Young-diagram inequalities for the SU(3) chain of linked three-pointed stars

For each n ∈ ℤ, the sites aₙ, bₙ, cₙ and dₙ have three states (colours), P swaps two sites, and

H = Σₙ [P(aₙ, bₙ) + P(bₙ, cₙ) + P(bₙ, dₙ) + P(dₙ, aₙ₊₁)].

Bound the ground-state energy per cell, e, in exact rationals.

Bounds and percentage ranges are rounded outwards (lower ends down, upper ends up), but values after ≈ are rounded to the nearest. The gap and percentages come from the printed bounds.

Averaged over n, let x = ⟨P(aₙ, bₙ) + P(bₙ, dₙ)⟩/2, y = ⟨P(bₙ, cₙ)⟩ and z = ⟨P(dₙ, aₙ₊₁)⟩, so that e = 2x + y + z. A block here is two groups of sites, with one coupling inside each and one between them. The sum P(A) of all swaps in a group equals Σ(column − row) over the boxes of its Young diagram, which has at most three rows and is written by row lengths. The swaps across are P(A; B) = P(A ∪ B) − P(A) − P(B), and α⊗β → γ gives the diagrams of A, B and A ∪ B. A block's lowest level, averaged over its images under the lattice's symmetries, is a linear inequality on the means, and a linear program combines these.

Single bonds give x ≥ −1, y ≥ −1 and z ≥ −1, so e ≥ −2 − 1 − 1 = −4. Such blocks of three gain nothing in x, y and z alone.

Blocks of four sites:
- P(a₁, c₁, d₁; b₁) is least for [21]⊗[1] → [211], at −2 − 0 = −2, so 2x + y ≥ −2 (the last optimum had −3).
Then e = (2x + y) + z ≥ −2 − 1 = −3. An optimal point is x = −1, y = 0, z = −1. Such blocks of five or six gain nothing in x, y and z alone.

Bring in the uncoupled p = ⟨P(aₙ, cₙ) + P(cₙ, dₙ)⟩/2, q = ⟨P(bₙ, aₙ₊₁) + P(dₙ, bₙ₊₁)⟩/2 and r = ⟨P(aₙ, dₙ)⟩, which must cancel in the end:
- 2P(a₁, c₁, a₂; b₁, d₁) + P(b₁, d₁) is least for [21]⊗[2] → [221], at 2(−2 − 0 − 1) + 1 = −5, tied with [3]⊗[11] → [311], so 3x + 2y + 2z + 2p + 2q + 2r ≥ −5.
- 3P(a₁, c₁, d₁; b₁) − P(a₁, c₁, d₁) is least for [21]⊗[1] → [211], at 3(−2 − 0) − 0 = −6, tied with [3]⊗[1] → [31], so 6x + 3y − 2p − r ≥ −6.
- 2P(d₁, b₂; a₂) − P(d₁, b₂) is least for [11]⊗[1] → [111], at 2(−3 + 1) − (−1) = −3, tied with [2]⊗[1] → [21], so 2x + 2z − q ≥ −3.
- P(b₁, d₁; c₁, a₂) is least for [11]⊗[2] → [211], at −2 + 1 − 1 = −2, tied with [2]⊗[11] → [211] and [2]⊗[2] → [22], so y + z + p + q ≥ −2.
Then e = (1/24)(2x + y) + (1/12)(3x + 2y + 2z + 2p + 2q + 2r) + (1/6)(6x + 3y − 2p − r) + (1/3)(2x + 2z − q) + (1/8)y + (1/6)(y + z + p + q) ≥ −1/12 − 5/12 − 1 − 1 − 1/8 − 1/3 = −71/24 ≈ −2.9583. An optimal point is x = −1/2, y = −1, z = −23/24, p = −1/8, q = 1/12, r = 1/4.

All two-group blocks of up to six among seven consecutive sites (ordered a₁, b₁, c₁, d₁, a₂, …), with 16 unknowns, give e ≥ −421/145 ≈ −2.9034 from 8 inequalities, a separate certificate that is not printed. The uncoupled p, q and r were picked with hindsight, by trying subsets of the means in this program's certificate.

From above, take products of antisymmetrized blocks. A swap is −1 inside one, and between blocks its mean is the chance of equal colours. Periods of 1, 2 and 3 cells were searched.
- Single sites, repeated every cell: give colour 1 to a₁, c₁, colour 2 to b₁ and colour 3 to d₁. Then x = 0, y = 0 and z = 0, so e ≤ 0.
- Pairs, repeated every cell: antisymmetrize b₁c₁ in colours {1, 2} and d₁a₂ in colours {1, 3}. Then x = 1/4, y = −1 and z = −1, so e ≤ −3/2 = −1.5.
- Up to three sites, repeated every two cells: antisymmetrize a₁b₁c₁ in a singlet, d₁a₂ in colours {1, 2} and b₂c₂d₂ in a singlet. Then x = (−2×1 + 2×1/3)/4 = −1/3, y = −1 and z = (−1 + 1/3)/2 = −1/3, so e ≤ −2.

Numerically, weighted clusters of 9 sites certify e ≥ −2.584 (0.4 s for the best cluster tried), and a matrix-product state of bond dimension 32 certifies e ≤ −2.505 (2 s). The gap between the rational bounds −421/145 (from all two-group blocks) and −2 is 0.903, about 24% of the best upper bound's depth below the infinite-temperature energy of 4/3. By the numerical bounds, the rational lower bound's own error is 35 to 45% of that gap.

The matrix-product state has x = −0.4634, y = −0.8296, z = −0.7487, p = −0.0308, q = 0.2178 and r = 0.5293 (uncertified). Its excess over −71/24 is the sum of each inequality's slack times its multiplier:

inequality | slack | multiplier | product
2x + y ≥ −2 | 0.2436 | 1/24 | 0.0102
3x + 2y + 2z + 2p + 2q + 2r ≥ −5 | 1.8858 | 1/12 | 0.1572
6x + 3y − 2p − r ≥ −6 | 0.2631 | 1/6 | 0.0439
2x + 2z − q ≥ −3 | 0.3580 | 1/3 | 0.1193
y ≥ −1 | 0.1704 | 1/8 | 0.0213
y + z + p + q ≥ −2 | 0.6087 | 1/6 | 0.1015

These products, from the rounded means, add up to 0.4534.